Effective mass along ∇y from the ground state's density, in an orthorhombic lattice with space group Pna2₁

In the infinite continuum, H = −∇² + (∇²√ρ)/√ρ has ground state √ρ, where

ρ = 1 − 0.4 C₁ + 0.3 C₂ + 0.6 C₃ + 0.6 C₄
C₁ = cos x cos y
C₂ = sin y sin z
C₃ = sin y cos z
C₄ = sin x cos y sin z

The coordinates are the phases of the reciprocal basis vectors, in which ∇² = ∂x² + 1.5∂y² + 2∂z². For small k along ∇y the lowest band is φ|k|². Bound φ = m/m*, which is also a mean-field condensate's superfluid fraction at this density.

Bounds are rounded outwards (lower ones down, upper ones up). Percentages come from the printed numbers.

For periodic u, the state √ρ exp(iκ(y + u)) has energy κ²J, where J = ⟨ρ|∇(y + u)|²⟩ is a mean over the cell. The best u is exact to order κ², so φ = min J/1.5. Subdividing the cell proves 0.13 ≤ ρ ≤ 1.87, so φ ≥ 0.13. By Cauchy–Schwarz, any conserved current also gives a lower bound. A uniform one gives φ ≥ 1/⟨1/ρ⟩ ≥ 0.74, and straight streamlines (Leggett) the mean of each line's harmonic mean, φ ≥ 0.76. At fixed y, ρ averages to 1, so no u(y) improves on φ ≤ 1.

Any u has a residual r = ∇·ρ∇(y + u), and correcting it would lower J by exactly ⟨r (−∇·ρ∇)⁻¹ r⟩. Replacing ρ there by its extremes puts the minimum between J − R/0.13 and J − R/1.87, where R = ⟨r (−∇²)⁻¹ r⟩. These 20 waves are needed, with −∇²f = tf:

wave | t | mean square
f₁ = cos x sin y | 2.5 | 1/4
f₂ = cos y cos z | 3.5 | 1/4
f₃ = cos y sin z | 3.5 | 1/4
f₄ = sin x sin y sin z | 4.5 | 1/8
f₅ = sin x | 1 | 1/2
f₆ = cos x cos z | 3 | 1/4
f₇ = cos x sin z | 3 | 1/4
f₈ = sin 2y | 6 | 1/2
f₉ = sin x cos 2y | 7 | 1/4
f₁₀ = cos x cos 2y cos z | 9 | 1/8
f₁₁ = cos x cos 2y sin z | 9 | 1/8
f₁₂ = sin x sin 2z | 9 | 1/4
f₁₃ = sin x cos 2z | 9 | 1/4
f₁₄ = cos 2x sin 2y | 10 | 1/4
f₁₅ = sin 2x sin 2y sin z | 12 | 1/8
f₁₆ = sin 2y sin 2z | 14 | 1/4
f₁₇ = sin 2y cos 2z | 14 | 1/4
f₁₈ = sin x cos 2y sin 2z | 15 | 1/8
f₁₉ = sin x cos 2y cos 2z | 15 | 1/8
f₂₀ = cos 2x sin 2y cos 2z | 18 | 1/8

∇y·∇C₁ = −1.5 f₁, ∇y·∇C₂ = 1.5 f₃, ∇y·∇C₃ = 1.5 f₂ and ∇y·∇C₄ = −1.5 f₄. So u = 0 has r = 0.6 f₁ + 0.9 f₂ + 0.45 f₃ − 0.9 f₄ and R = 0.6²×(1/4)/2.5 + 0.9²×(1/4)/3.5 + 0.45²×(1/4)/3.5 + 0.9²×(1/8)/4.5 ≈ 0.1308, giving 0.329 ≤ φ ≤ 0.954, which gains nothing from below. Next vary u in f₁, f₂, f₃ and f₄.

−∇·(C₁∇f₁) = (3/4) f₈ + (5/4) f₁₄
−∇·(C₂∇f₁) = (1/2) f₇ − 2 f₁₁
−∇·(C₃∇f₁) = (1/2) f₆ − 2 f₁₀
−∇·(C₄∇f₁) = (5/4) f₁₅
−∇·(C₁∇f₂) = f₆ + (5/2) f₁₀
−∇·(C₂∇f₂) = (7/4) f₁₆
−∇·(C₃∇f₂) = (3/4) f₈ + (7/4) f₁₇
−∇·(C₄∇f₂) = f₁₂ + (7/4) f₁₈
−∇·(C₁∇f₃) = f₇ + (5/2) f₁₁
−∇·(C₂∇f₃) = (3/4) f₈ − (7/4) f₁₇
−∇·(C₃∇f₃) = (7/4) f₁₆
−∇·(C₄∇f₃) = (3/4) f₉ − f₁₃ − (7/4) f₁₉
−∇·(C₁∇f₄) = (7/4) f₁₅
−∇·(C₂∇f₄) = (1/4) f₅ − f₉ − (5/4) f₁₃ + 2 f₁₉
−∇·(C₃∇f₄) = (5/4) f₁₂ − 2 f₁₈
−∇·(C₄∇f₄) = (3/8) f₈ − (5/8) f₁₄ − (7/8) f₁₇ + (9/8) f₂₀

With coefficients c₁, c₂, c₃ and c₄, J = 1.5 − 0.3 c₁ − 0.45 c₂ − 0.225 c₃ + 0.225 c₄ + 0.625 c₁² + 0.875 c₂² + 0.875 c₃² + 0.5625 c₄². Near its minimum, u = 0.24 f₁ + 0.26 f₂ + 0.13 f₃ − 0.2 f₄ has J ≈ 1.3692 and
r = −0.01 f₂ − 0.005 f₃ + 0.015 f₅ + 0.032 f₆ + 0.016 f₇ − 0.02925 f₈ − 0.1185 f₉ + 0.548 f₁₀ + 0.274 f₁₁ − 0.006 f₁₂ + 0.003 f₁₃ + 0.045 f₁₄ − 0.32 f₁₅ − 0.273 f₁₆ − 0.30975 f₁₇ − 0.513 f₁₈ + 0.2565 f₁₉ + 0.135 f₂₀.
Then R ≈ 0.01305 (its largest parts being 32% from f₁₀, 17% from f₁₈ and 13% from f₁₇), so 0.845 ≤ φ ≤ 0.909. The best u has the symmetry of ∇y·∇ρ, and all such waves up to a cutoff give:

symmetrized waves in u | J/1.5 ≤ | φ ≥ | φ ≤ | width/(1 − φ) | time
8 with t ≤ 4.5 | 0.913 | 0.847 | 0.909 | 63% | 1 ms
18 with t ≤ 9 | 0.909 | 0.866 | 0.906 | 41% | 4 ms
40 with t ≤ 16.5 | 0.9031 | 0.8938 | 0.9024 | 8.7% | 1 ms
88 with t ≤ 27 | 0.9022 | 0.8978 | 0.9019 | 4.2% | 6 ms
195 with t ≤ 47 | 0.90143 | 0.90074 | 0.90138 | 0.65% | 13 ms
433 with t ≤ 80.5 | 0.901304 | 0.901204 | 0.901297 | 0.094% | 32 ms

So 1.10951 ≤ m*/m ≤ 1.10963. The table's percentages take 1 − φ as 0.098703. Second order in ρ − 1 gives 1 − 0.1308/1.5, which is provably too high, by about 12% of 1 − φ. Along ∇x, φ lies in [0.9711, 0.9712], so that direction is lighter. Along ∇z, φ lies in [0.9045, 0.9047], so that direction is lighter.

Changing the modulation gives:

ρ | second order | certified φ
1 − 0.2 C₁ + 0.15 C₂ + 0.3 C₃ + 0.3 C₄ | 0.9782 | [0.9776, 0.9777]
1 + 0.3 C₂ + 0.6 C₃ + 0.6 C₄ | 0.9368 | [0.9306, 0.9307]
1 − 0.4 C₁ + 0.6 C₃ + 0.6 C₄ | 0.9224 | [0.9138, 0.9139]
1 − 0.4 C₁ + 0.3 C₂ + 0.6 C₄ | 0.9514 | [0.9480, 0.9481]
1 − 0.4 C₁ + 0.3 C₂ + 0.6 C₃ | 0.9278 | [0.9210, 0.9211]